An acceptor in a cubic valence band

The Luttinger parameters are γ₁ = 1, γ₂ = 0.2 and γ₃ = 0.35. With spin-3/2 matrices J, in effective atomic units, H = 0.75p² − 0.2Σ_a p_a²J_a² − 0.35Σ_(a<b) p_ap_b(J_aJ_b + J_bJ_a) − 1/r. Enclose E, the lowest level with F_z = L_z + J_z ≡ 1/2 mod 4 and odd parity, in the 3D continuum.

Bounds, including intermediate ones, are rounded outwards (lower ones down, upper ones up); even an exact value may get a small safety margin. Gaps and percentages come from the printed numbers.

The bands' inverse masses are 0.6 and 1.4 along [001], and 0.3 and 1.7 along [111]. The kinetic energy is ½p·Gp for a 12×12 matrix G, whose symmetric choice has eigenvalues −0.1850 (×4), 1.135 (×4), 1.65 (×2) and 2.45 (×2). The momenta commute, so 0.05iε_abc J_c + 0.2iε_abc J_c³ can be added to G_ab for free, which makes them 0.3 (×8), 1.2 (×2) and 3.6 (×2).

The kinetic energy is at least 0.1495p², and the sector's lowest Coulomb level has n = 2, so E ≥ −1/(2·0.299·2²) ≥ −0.4181. From above, the trial function r e^(−λr) with nℓ, m, spin = 2p, 1, −1/2 has ⟨H⟩ = 0.46λ² − 0.5λ, and λ = 0.54 gives E ≤ −0.1358.

To prove E ≥ ε, show that H − ε has no negative eigenvalue. For a share t of the kinetic energy, write H − ε = [t(p² + λ²)/2 − 1/r] + W. The bracket is diagonal in the Sturmians, which are Coulomb functions with the common exponent λ and ⟨1/r⟩ = 1. Its entries are tλn − 1, with n = radial nodes + ℓ + 1, so only the first few are negative. W is a sum of squares ‖Xψ‖². Projecting each Xψ on a few Sturmians can only lower it, and leaves a finite matrix (Bazley–Fox).

Now every square is projected on n ≤ N + 1 and ℓ ≤ max ℓ + 1. The upper bound is Rayleigh–Ritz's on n ≤ N, with its own λ, and both are checked in interval arithmetic.
N | max ℓ | functions | λ | t | lower | upper | gap/binding | seconds, given λ
2 | 1 | 3 | 1.5 | 0.28 | −0.325 | −0.237 | 0.30 | 0.04
3 | 2 | 6 | 1.4 | 0.29 | −0.320 | −0.237 | 0.28 | 0.04
4 | 3 | 16 | 1.4 | 0.29 | −0.3009 | −0.2907 | 0.034 | 0.05
6 | 5 | 47 | 2 | 0.14 | −0.29682 | −0.29516 | 0.0056 | 0.05
8 | 6 | 89 | 2 | 0.14 | −0.29635 | −0.29561 | 0.0025 | 0.06
11 | 7 | 212 | 2 | 0.14 | −0.296105 | −0.296022 | 2.8e-4 | 0.1
15 | 8 | 356 | 2.5 | 0.094 | −0.296077 | −0.296037 | 1.4e-4 | 0.4
19 | 9 | 690 | 3 | 0.065 | −0.2960625 | −0.2960587 | 1.3e-5 | 2
The binding energy obeys 0.2960587 ≤ −E ≤ 0.2960625, and relative gaps use its lower end. The earlier lower bound falls short of the best upper one by 41% (G's least eigenvalue).

At N = 11 and ε = −0.296105, W = ½p·(G − 0.14)p + 0.016105.

Keeping only the lowest angular momenta, at N = 11 and the same λ, with t searched afresh:
max ℓ | its weight in ψ at N = 19 (uncertified) | lower | upper
1 | 0.9304 | −0.329 | −0.237
3 | 0.0646 | −0.2983 | −0.2922
5 | 0.0047 | −0.29627 | −0.29570

The best Ritz function's moments (uncertified), with the first trial's in brackets, are ⟨1/r⟩ ≈ 0.592 (0.270), ⟨r⟩ ≈ 2.15 (4.63), ⟨p²⟩ ≈ 1.53 (0.292), ⟨J_z⟩ ≈ 0.551 (−0.500) and ⟨J_z²⟩ ≈ 1.17 (0.250).

Other levels, bounded the same way:
sector | level | lower | upper | level − E ≥ | ≤
F_z ≡ 3/2 mod 4, even | 1 | −0.76005 | −0.75948 | −0.46400 | −0.46341
F_z ≡ 1/2 mod 4, even | 1 | −0.76005 | −0.75948 | −0.46400 | −0.46341
F_z ≡ 3/2 mod 4, odd | 1 | −0.29608 | −0.29603 | −0.00003 | 0.00004

Varying a factor on γ₂ and γ₃:
factor | binding at least | at most
0.3 | 0.14771 | 0.14772
0.6 | 0.18534 | 0.18535
0.9 | 0.25619 | 0.25621
1 | 0.29605 | 0.29607